Ground state of 12 particles with the Coulomb repulsion 1/r on an open cylinder

12 identical classical particles lie on the cylinder ρ = 1, 0 ≤ z ≤ 8 (ρ is the distance from the z axis). Each of the 66 pairs adds v = 1/r, with r the straight-line distance. Enclose the lowest energy E₀ over all configurations.

Bounds are rounded outwards (lower ones down, upper ones up). Gaps come from the printed bounds.

The tangent in r² at r = 6.09 gives v ≥ 0.2463 − 0.0022137r² (rounded outwards). All points lie in a ball of squared radius 17, so Σ_pairs r² ≤ 2448, and E₀ ≥ 10.83. A regular 12-gon at ρ = 1 has the distances 0.518, 1, 1.414, 1.732, 1.932, 2. Unrounded, they give v = 1.932, 1.000, 0.7071, 0.5774, 0.5176, 0.5000, so E₀ ≤ 59.9.

The best of 600 numerical descents (point group C2h), with its particles grouped by place on the meridian, and with distances and energies from the unrounded positions:
particles | ρ | z | azimuths φ (°) | nearest r | Σv within
3 | 1 | 0 | 0 124 247 | 1.67 to 1.76 | 1.735
2 | 1 | 1.989 | 43 204 | 1.973 | 0.507
1 | 1 | 3.755 | 304 | 2.059 | 0
1 | 1 | 4.245 | 124 | 2.059 | 0
2 | 1 | 6.011 | 24 223 | 1.973 | 0.507
3 | 1 | 8 | 67 180 304 | 1.67 to 1.76 | 1.735
Pairs between rows add 15.583. The total, verified and rounded up, gives E₀ ≤ 20.067.

Let K(x, x′) = Σ_m K_m(s, s′) cos m(φ − φ′), s being the place on the meridian. If each K_m is a positive semidefinite form in a few functions of s, then Σ_ij K, with i = j included, is a sum of squares. Subtracting it and sharing the one-body terms among the pairs gives E₀ ≥ 66 min [v − 2K(x, x′) + W(x) + W(x′)] with W = −K(x, x)/11. With functions adapted to the trial configuration above, a semidefinite program picks K at sampled positions, and the minimum is then bounded rigorously on small cells that cover all positions. Its dual, the relaxed optimum, is a pair distribution that no configuration need have. The table gives its (uncertified) particle count and mean z in zones cut midway between the rows above. Gaps are relative to 12a|v′(a)| = 6.42, with a = 1.87 the median nearest distance.
functions for m = 0, 1, … | relaxed optimum | lower bound | gap | seconds
5 2 | 4.22 at ≈0, 0.52 at 1.84, 1.35 at 3.78, 1.19 at 4.26, 0.51 at 6.18, 4.21 at 8 | 18.19 | 29% | 5.0
7 4 | 3.75 at ≈0, 1.45 at 2.27, 0.81 at 3.72, 0.78 at 4.29, 1.47 at 5.71, 3.74 at 8 | 19.353 | 11% | 5.4
9 6 5 | 3.47 at ≈0, 1.74 at 2.31, 0.81 at 3.54, 0.74 at 4.45, 1.77 at 5.68, 3.47 at 8 | 19.872 | 3.0% | 6.2
12 10 8 6 1 | 3.41 at ≈0, 1.78 at 2.26, 0.83 at 3.66, 0.79 at 4.37, 1.78 at 5.74, 3.41 at 8 | 19.978 | 1.4% | 7.6
13 12 12 12 9 6 | 3.41 at ≈0, 1.87 at 2.3, 0.8 at 3.78, 0.65 at 4.29, 1.86 at 5.7, 3.41 at 8 | 19.985 | 1.3% | 11

Of the best kernel's gap of 0.082 (with shares from unrounded values), 67% is the trial's Σ_ij K, led by m = 0 (60%) and m = 2 (5%). Passing from sampled positions to whole cells loses 2%, and the rest is pairs above the minimum.

The number n of particles with 1 < z < 7 is 6 in the trial and 5.18 in the best kernel's relaxed optimum. Once n is fixed, pairs with two, one or no particles there can have separate minima. For n = 6 a new kernel gives 15 × 0.315853 + 36 × 0.30855 + 15 × 0.280682 ≥ 20.055. One more kernel is made for n = 0 to 5 together and one for n = 7 to 12 together (22 s in all), and each n takes the best bound from any kernel, the earlier ones included:
n | E, at least
0 to 3 | 20.090
4 | 20.033
5 | 19.985
6 | 20.055
7 | 20.319
8 | 20.592
9 to 12 | 20.823
Bounds above 20.067 rule out all but n = 4 to 6 for a ground state. In all, 19.985 ≤ E₀ ≤ 20.067, a gap of 1.3% against the tangent's 144%.